Density-matrix conditions for a 12-site piece of the square lattice in the attractive Hubbard model

The sites, with one orbital each, lie on a square grid:

     1
 2   3   4   5
     6   7   8   9  10
                11  12

The 14 nearest-neighbour bonds are 2–3–4–5, 6–7–8–9–10, 11–12, 1–3, 3–6, 4–7, 5–8, 9–11 and 10–12. The Hamiltonian is H = −t Σ hᵢⱼ + U Σ nᵢ↑nᵢ↓, where hᵢⱼ = Σσ (c†ᵢσ cⱼσ + h.c.) hops along a bond. Here t = 1 and U = −4, so energies are in units of t.

We bound E₀, the lowest energy of this finite lattice model with six electrons and any spin, by minimizing ⟨H⟩ under conditions that every two-electron density matrix obeys. The dual solutions are verified in interval arithmetic.

Bounds are rounded outwards (lower ones down, upper ones up). Gaps, gains and their percentages come from the printed numbers, and those marked ≤ are rounded up.

The one-electron levels are ±2.623, ±2.115, ±1.453, ±0.603, ±0.411 and 0 (twice), so six free electrons close a shell below a gap of 0.850. The best determinant found gives E₀ ≤ −16.729 and a Lanczos vector of spin 0 over 48,400 determinants gives E₀ ≤ −17.957, a correlation energy of 1.228.

Averaged over spin rotations and the four permutations of the sites that preserve H, the one- and two-electron density matrices have 2967 distinct entries, which fix ⟨H⟩ and are tied by ⟨Σnᵢ⟩ = 6 and ⟨c†c(Σnᵢ − 6)⟩ = 0. Condition D asks for ⟨A†A⟩ ≥ 0 for every combination A of products cc, which gives blocks of 78 singlet and 66 triplet pairs. Alone, it lets all 15 electron pairs take the ground state of two electrons with the one-body terms divided by 5. That energy is at least −4.1124 for a singlet and −0.9478 for a triplet, so E₀ ≥ 15×(−4.1124) = −61.6860. This puts 2.40 electrons in one orbital.

Q does the same for c†c†, and G for c†c less a constant, with 144 charge and 144 spin operators. T1 and T2 ask for ⟨A†A + AA†⟩ ≥ 0 with A made of ccc or of c†cc, in which three-electron terms cancel. Here their terms lie on at most two sites or on one of the 23 connected triples. Symmetry splits the blocks further.

conditions | largest block | seconds | E₀ ≥ | gap/correlation energy
DQ | 57 | 9.7 | −61.578 | 3552%
DG | 102 | 15 | −18.155 | 16%
DQG | 102 | 16 | −18.143 | 15%
DQG + T1 | 127 | 20 | −18.140 | 15%
DQG + T2 terms within a bond | 102 | 15 | −18.143 | 15%
DQG + T2 terms on any two sites | 286 | 22 | −18.059 | 8.3%
DQG + T1 + T2 | 391 | 45 | −18.018 | 5.0%

The optima found violate the missing conditions by these lowest eigenvalues, for A with a unit vector of coefficients over distinct products of spin orbitals.

optimum | Q (singlet, triplet) | G (charge, spin) | T1 (spin ½, 3/2) | T2 (spin ½, 3/2)
D | −0.87, −0.85 | −3.5, −4.8 | −1.3, −1.2 | −4.8, −4.8
DQ | imposed | −1.9, −2.1 | −0.32, −0.18 | −2.1, −2.1
DG | −0.038, ≥ 0 | imposed | −0.017, ≥ 0 | −0.033, −0.018
DQG | imposed | imposed | −0.011, ≥ 0 | −0.029, −0.013
DQG + T1 | imposed | imposed | imposed | −0.026, −0.012

A most violated T2 operator at the DQG optimum has 3%, 69% and 28% of its weight on one, two and three sites. Of the 0.125 that T1 and T2 gain together, T1 alone brings 2% and T2 within bonds 0%. Taking one block out of DQG lowers its unrounded bound by 42.869 for G's spin block, 0.040 for D's singlets, 0.036 for G's charge block, 0.012 for Q's singlets and 0.010 for D's triplets, and by under 0.001 for Q's triplets. Some of the uncertified optimal moments compare with the symmetry-averaged trial state's as follows.

moment | DQ | DQG | all five | trial state
⟨n₁⟩ | 0.083 | 0.177 | 0.181 | 0.178
⟨n₃⟩ | 0.838 | 1.141 | 1.212 | 1.261
⟨n₄⟩ | 0.723 | 0.440 | 0.403 | 0.378
⟨n₅⟩ | 0.433 | 0.369 | 0.372 | 0.372
⟨n₆⟩ | 0.452 | 0.261 | 0.243 | 0.222
⟨n₁↑n₁↓⟩ | 0.199 | 0.048 | 0.046 | 0.043
⟨n₃↑n₃↓⟩ | 2.048 | 0.444 | 0.471 | 0.493
⟨n₄↑n₄↓⟩ | 1.762 | 0.132 | 0.110 | 0.097
⟨n₅↑n₅↓⟩ | 1.057 | 0.121 | 0.117 | 0.116
⟨n₆↑n₆↓⟩ | 1.101 | 0.072 | 0.061 | 0.051
⟨h₁₃⟩ | 0.141 | 0.730 | 0.776 | 0.800
⟨h₃₄⟩ | 0.289 | 0.773 | 0.761 | 0.741
⟨h₃₆⟩ | 0.243 | 0.785 | 0.803 | 0.806
⟨h₄₅⟩ | 0.220 | 0.491 | 0.483 | 0.471
⟨h₄₇⟩ | 0.275 | 0.671 | 0.654 | 0.642
⟨S₁·S₃⟩ | −0.013 | −0.044 | −0.047 | −0.050
⟨S₃·S₄⟩ | −0.025 | −0.041 | −0.042 | −0.042
⟨S₃·S₆⟩ | −0.021 | −0.045 | −0.047 | −0.048
⟨S₄·S₅⟩ | −0.020 | −0.024 | −0.024 | −0.024
natural occupation 2 | 0.909 | 1.741 | 1.727 | 1.716
natural occupation 3 | 0.770 | 1.427 | 1.516 | 1.563
natural occupation 4 | 0.619 | 0.252 | 0.226 | 0.217
natural occupation 5 | 0.582 | 0.194 | 0.182 | 0.166

As the electron number N varies, the first three rungs give these lower bounds.

N | best determinant | trial spin | E₀ ≤ | DQ | DG | DQG | last gap/correlation energy
2 | −5.97497 | 0 | −6.51483 | −6.51484 | −6.51484 | −6.51484 | ≤0.01%
3 | −8.328 | 1/2 | −8.850 | −14.064 | −9.484 | −9.484 | 121%
4 | −11.572 | 0 | −12.520 | −25.821 | −12.582 | −12.581 | 6.4%
5 | −13.680 | 1/2 | −14.623 | −41.679 | −15.417 | −15.400 | 82%
6 | −16.729 | 0 | −17.957 | −61.578 | −18.155 | −18.143 | 15%
7 | −18.331 | 1/2 | −19.476 | −85.497 | −20.695 | −20.623 | 100%
8 | −21.410 | 0 | −22.538 | −113.419 | −23.051 | −22.960 | 37%